H₄³⁺ as a long rectangle: a lower bound from the local energy, built term by term

An electron moves around these fixed nuclei, with positions (x, y, z) in bohr:
  1: charge 1 at (2.4, 1.2, 0)
  2: charge 1 at (2.4, −1.2, 0)
  3: charge 1 at (−2.4, 1.2, 0)
  4: charge 1 at (−2.4, −1.2, 0)
E is the ground-state energy. In atomic units, without the constant repulsion between the nuclei, H = −∇²/2 + V, where V is the sum over the nuclei of −(charge)/(distance from the nucleus). Write Δ for ∇².
A variational calculation with many Gaussians gives E ≈ −1.4429 (computed). The task is to prove a lower bound without a basis set.

Terms that are alike share a coefficient, and are written as sums:
  Σ is over all the nuclei
  Σ_K is over the pairs (1, 2) and (3, 4), 2.4 apart
  Σ_L is over the pairs (1, 3) and (2, 4), 4.8 apart
  Σ_M is over the pairs (1, 4) and (2, 3), 5.4 apart
Inside a sum, a is the electron's distance from the first nucleus and b from the second. So |∇a| = 1 and Δa = 2/a, and c = ∇a·∇b is the cosine of the angle between the directions to the two nuclei. Also r² = x² + y² + z².

The local energy of φ = exp(−S) is
  W = Hφ/φ = V + ΔS/2 − |∇S|²/2.
For any state ψ, integration by parts gives ⟨ψ|H − W|ψ⟩ = ∫|∇ψ − ψ∇φ/φ|²/2 ≥ 0, so E ≥ inf W (Barta's inequality). Here S must be finite inside the region. It may have cusps, but no kink across a surface, which would add a delta function to W. W is concave in the coefficients of S, so optimizing them is a convex problem with one constraint for each configuration, and only a few constraints are active. Adding a multiple of f to S changes W at the rate Δf/2 − ∇S·∇f. It can raise the best bound by at most its coefficient times the sum of these rates, weighted by the active constraints' Lagrange multipliers. Limits are for ε → 0⁺. Where W diverges, the constraint is that its leading coefficient is not negative, and the rates are those of that coefficient. The rates use the printed coefficients. Multipliers and optimized values are only computed. The multipliers add up to 1, apart from those where W diverges, and negligible ones are left out. “Proved” means that W ≥ the bound was verified for all configurations by interval arithmetic on boxes, with 1/r as a coordinate far away, and with each pole bounded through its coefficient. Proved bounds are rounded down, and the gaps and their percentages come from the bounds and E as printed.

Start with S = α Σ(a), a product of orbitals on all the nuclei. W's poles at the nuclei must not be negative, so α ≥ 1. But far away all the ∇a are parallel, so |∇S|² tends to at least 16, and the best bound is only −8. S needs each cusp only near its own nucleus.

Each new term comes from a scan of simple ones, with additive constants sized from the variational calculation. Every candidate in turn is added, with all the coefficients roughly optimized, and one is picked by how close its bound comes to the computed E, with a penalty for a long formula. The other candidates shown are sampled afterwards, favouring those that gain, but leaving out any that beat it or nearly tie. Pairs of the candidates shown are tried too, though some may be skipped. A pair is kept only if it looks clearly better than those tried that include the term picked and have no tiny coefficient. The search also tries dropping a term that it added earlier, or changing any additive constant in it. These tries are reported only when they are adopted.

Round 1. About 120 candidates are tried for a term βf, including these:
  f = Σ_L((a − b)⁴), Δf = Σ_L(8(a − b)³/a − 8(a − b)³/b + 24(1 − c)(a − b)²).
  f = ln(Σ(exp(−a))), for which, with m for the sum, ∇m = Σ((−exp(−a))∇a), Δm = Σ((1 − 2/a) exp(−a)) and Δf = Δm/m − |∇m|²/m².
  f = 1/Σ(a), for which, with m for the sum, ∇m = Σ((1)∇a), Δm = Σ(2/a) and Δf = 2|∇m|²/m³ − Δm/m².
  f = ln(Σ(exp(−0.8a))), for which, with m for the sum, ∇m = Σ((−0.8 exp(−0.8a))∇a), Δm = Σ((0.64 − 1.6/a) exp(−0.8a)) and Δf = Δm/m − |∇m|²/m².
With all the coefficients optimized again:
  f | best β | bound
  Σ_L((a − b)⁴) | −0.0016 | −2.49
  ln(Σ(exp(−a))) | −1.3 | −1.59
  1/Σ(a) | −30 | −5.97
  ln(Σ(exp(−0.8a))) | −1.5 | −1.51
Keep ln(Σ(exp(−0.8a))), so that S = α Σ(a) + β ln(Σ(exp(−0.8a))).
With β = −1.53 and α = 0.045, E ≥ −1.508 is proved, which leaves a gap of 0.065 to the computed E.
At the optimum, the active constraints are:
  (1) (3.1, 0, 0), 1.4 from nuclei 1 and 2: multiplier 0.69
  (2) (1.9, 0, 0.8), 1.5 from nuclei 1 and 2: multiplier 0.31

Round 2. About 110 candidates are tried for a term γf, including these:
  f = Σ_K(ln(5 + (a − b)²)), Δf = Σ_K(4(a − b)/(a(5 + (a − b)²)) − 4(a − b)/(b(5 + (a − b)²)) + 4(1 − c)/(5 + (a − b)²) + 8(a − b)²(c − 1)/(5 + (a − b)²)²).
  f = Σ_M(1/(5 + ab)), Δf = Σ_M(−2a/(b(5 + ab)²) − 2b/(a(5 + ab)²) − 2c/(5 + ab)² + 2a²/(5 + ab)³ + 2b²/(5 + ab)³ + 4abc/(5 + ab)³).
  f = Σ_M(1/(2 + ab)), Δf = Σ_M(−2a/(b(2 + ab)²) − 2b/(a(2 + ab)²) − 2c/(2 + ab)² + 2a²/(2 + ab)³ + 2b²/(2 + ab)³ + 4abc/(2 + ab)³).
  f = x²/(5 + r²), Δf = 2/(5 + r²) − 14x²/(5 + r²)² + 8r²x²/(5 + r²)³.
With all the coefficients optimized again:
  f | rates at (1), (2) | weighted sum | best γ | bound
  Σ_K(ln(5 + (a − b)²)) | 0.63, 0.55 | 0.61 | 0.10 | −1.474
  Σ_M(1/(5 + ab)) | 0.020, 0.0046 | 0.015 | 0.49 | −1.501
  Σ_M(1/(2 + ab)) | 0.052, 0.020 | 0.042 | 0.062 | −1.505
  x²/(5 + r²) | −0.24, −0.010 | −0.17 | −0.20 | −1.481
Keep Σ_K(ln(5 + (a − b)²)), so that S = α Σ(a) + β ln(Σ(exp(−0.8a))) + γ Σ_K(ln(5 + (a − b)²)).
With γ = 0.1, β = −1.55 and α = 0.035, E ≥ −1.475 is proved, which leaves a gap of 0.032.
At the optimum, the active constraints are:
  (1) (1.4, 0.6, 0.7), 1.4 from nucleus 1: multiplier 0.61
  (2) (2.97, 1.39, 0), 0.60 from nucleus 1: multiplier 0.39

Round 3. About 110 candidates are tried for a term δf, including these:
  f = Σ(ln(1 + a)), Δf = Σ(2/(a(1 + a)) − 1/(1 + a)²).
  f = x²y²/(5 + r²)², Δf = 2x²/(5 + r²)² + 2y²/(5 + r²)² − 44x²y²/(5 + r²)³ + 24r²x²y²/(5 + r²)⁴.
  f = Σ_M(ab/(0.5 + a + b)), Δf = Σ_M(2a/(b(0.5 + a + b)) + 2b/(a(0.5 + a + b)) + 2c/(0.5 + a + b) − 2a(2 + c)/(0.5 + a + b)² − 2b(2 + c)/(0.5 + a + b)² + 4ab(1 + c)/(0.5 + a + b)³).
  f = Σ_M((a − b)²/(a + b)²), Δf = Σ_M(4(a − b)/(a(a + b)²) − 4(a − b)/(b(a + b)²) + 4(1 − c)/(a + b)² − 4(a − b)²/(a(a + b)³) − 4(a − b)²/(b(a + b)³) + 12(1 + c)(a − b)²/(a + b)⁴).
  f = Σ_M(1/(5 + ab)).
  f = Σ_M(1/(a² + b²)), Δf = Σ_M(−12/(a² + b²)² + 8a²/(a² + b²)³ + 8b²/(a² + b²)³ + 16abc/(a² + b²)³).
With all the coefficients optimized again:
  f | rates at (1), (2) | weighted sum | best δ | bound
  Σ(ln(1 + a)) | 0.11, −0.42 | −0.097 | −0.097 | −1.465
  x²y²/(5 + r²)² | 0.016, −0.057 | −0.012 | −0.33 | −1.472
  Σ_M(ab/(0.5 + a + b)) | −0.082, −0.13 | −0.10 | −0.095 | −1.468
  Σ_M((a − b)²/(a + b)²) | 0.28, −0.018 | 0.16 | 0.11 | −1.460
  Σ_M(1/(5 + ab)) | 0.0044, 0.048 | 0.021 | 0.26 | −1.469
  Σ_M(1/(a² + b²)) | −0.024, 0.024 | −0.0053 | −0.38 | −1.473
Keep Σ_M((a − b)²/(a + b)²), so that S = α Σ(a) + β ln(Σ(exp(−0.8a))) + γ Σ_K(ln(5 + (a − b)²)) + δ Σ_M((a − b)²/(a + b)²).
With δ = 0.11, γ = 0.11, β = −1.63 and α = 0.029, E ≥ −1.4608 is proved, which leaves a gap of 0.018.
At the optimum, the active constraints are:
  (1) (1.7, 0.8, 1.2), 1.4 from nucleus 1: multiplier 0.76
  (2) (3.05, 1, 0), 0.68 from nucleus 1: multiplier 0.24
  (3) (2.4 + ε, 1.2, 0), on nucleus 1: εW → α − 0.677β − 0.446γ − 0.745δ − 1 (to three digits), multiplier 0.24

Round 4. About 110 candidates are tried for a term ηf, including these:
  f = Σ_L(1/(a + b)), Δf = Σ_L(−2/(a(a + b)²) − 2/(b(a + b)²) + 4(1 + c)/(a + b)³).
  f = z²/(5 + r²)², Δf = 2/(5 + r²)² − 28z²/(5 + r²)³ + 24r²z²/(5 + r²)⁴.
  f = Σ(ln(2 + a²)), Δf = Σ(6/(2 + a²) − 4a²/(2 + a²)²).
  f = Σ_L((a − b)⁴).
  f = 1/Σ(a).
  f = Σ_M((a − b)²), Δf = Σ_M(12 − 4a/b − 4b/a − 4c).
  f = Σ_K(1/(a² + b²)), Δf = Σ_K(−12/(a² + b²)² + 8a²/(a² + b²)³ + 8b²/(a² + b²)³ + 16abc/(a² + b²)³).
With all the coefficients optimized again:
  f | rates at (1), (2), (3) | weighted sum | best η | bound
  Σ_L(1/(a + b)) | 0.013, 0.047, −0.043 | 0.011 | 0.50 | −1.4568
  z²/(5 + r²)² | −0.019, 0.0043, 0 | −0.013 | −0.33 | −1.4567
  Σ(ln(2 + a²)) | −0.22, −0.16, 0 | −0.21 | −0.019 | −1.4576
  Σ_L((a − b)⁴) | 230, −690, −440 | −96 | −0.000012 | −1.4596
  1/Σ(a) | 0.0022, 0.0098, −0.0063 | 0.0025 | 2.2 | −1.4563
  Σ_M((a − b)²) | 9.14, −17.8, −10.7 | 0.11 | no gain (meaning under about 1% of what is left to gain)
  Σ_K(1/(a² + b²)) | 0.076, 0.039, 0 | 0.067 | 0.051 | −1.4577
Keep 1/Σ(a), so that S = α Σ(a) + β ln(Σ(exp(−0.8a))) + γ Σ_K(ln(5 + (a − b)²)) + δ Σ_M((a − b)²/(a + b)²) + η/Σ(a).
With η = 2, δ = 0.12, γ = 0.11, β = −1.642 and α = 0.0403, E ≥ −1.4566 is proved, which leaves a gap of 0.014.
At the optimum, the active constraints are:
  (1) (1.56, 0.8, 1.25), 1.6 from nucleus 1: multiplier 0.49
  (2) (3.4, 1.1, 0), 1.0 from nucleus 1: multiplier 0.3
  (3) (1.36, 0.55, 0), 1.2 from nucleus 1: multiplier 0.21
  (4) (2.4 + ε, 1.2, 0), on nucleus 1: εW → α − 0.677β − 0.446γ − 0.745δ − 0.00633η − 1 (to three digits), multiplier 0.3

Round 5. About 100 candidates are tried for a term ζf, including these:
  f = √(0.5 + r²), Δf = 3/√(0.5 + r²) − r²/((0.5 + r²)√(0.5 + r²)).
  f = √(2 + r²), Δf = 3/√(2 + r²) − r²/((2 + r²)√(2 + r²)).
  f = Σ_L(ln(0.5 + ab)), Δf = Σ_L(2a/(b(0.5 + ab)) + 2b/(a(0.5 + ab)) + 2c/(0.5 + ab) − a²/(0.5 + ab)² − b²/(0.5 + ab)² − 2abc/(0.5 + ab)²).
  f = Σ_K((a − b)²), Δf = Σ_K(12 − 4a/b − 4b/a − 4c).
  f = Σ(ln(0.5 + a²)), Δf = Σ(6/(0.5 + a²) − 4a²/(0.5 + a²)²).
  f = x²/(2 + r²)², Δf = 2/(2 + r²)² − 28x²/(2 + r²)³ + 24r²x²/(2 + r²)⁴.
  f = x²/√(0.5 + r²), Δf = −7x²/((0.5 + r²)√(0.5 + r²)) + 3r²x²/((0.5 + r²)²√(0.5 + r²)) + 2/√(0.5 + r²).
With all the coefficients optimized again:
  f | rates at (1), (2), (3), (4) | weighted sum | best ζ | bound
  √(0.5 + r²) | 0.140, −0.895, 1.16, 0 | 0.044 | 0.052 | −1.4551
  √(2 + r²) | 0.16, −0.84, 1.0, 0 | 0.036 | 0.065 | −1.4547
  Σ_L(ln(0.5 + ab)) | −0.42, −1.1, 0.24, 9.6 | 2.4 | 0.0046 | −1.4529
  Σ_K((a − b)²) | 1.22, 1.03, 2.08, −4.80 | −0.096 | no gain
  Σ(ln(0.5 + a²)) | −0.65, −1.5, 0.80, 0 | −0.60 | −0.0081 | −1.4525
  x²/(2 + r²)² | 0.024, 0.016, −0.13, 0 | −0.011 | −0.022 | −1.4561
  x²/√(0.5 + r²) | 0.60, −1.4, 0.29, 0 | −0.065 | −0.0070 | −1.4561
Keep Σ(ln(0.5 + a²)), so that S = α Σ(a) + β ln(Σ(exp(−0.8a))) + γ Σ_K(ln(5 + (a − b)²)) + δ Σ_M((a − b)²/(a + b)²) + η/Σ(a) + ζ Σ(ln(0.5 + a²)).
With ζ = −0.008, η = 2.3, δ = 0.14, γ = 0.12, β = −1.668 and α = 0.0436, E ≥ −1.4528 is proved, which leaves a gap of 0.0099.

In all, S = 0.0436 Σ(a) − 1.668 ln(Σ(exp(−0.8a))) + 0.12 Σ_K(ln(5 + (a − b)²)) + 0.14 Σ_M((a − b)²/(a + b)²) + 2.3/Σ(a) − 0.008 Σ(ln(0.5 + a²))
gives E ≥ −1.4528. The gap is 0.69% of the binding energy, −E.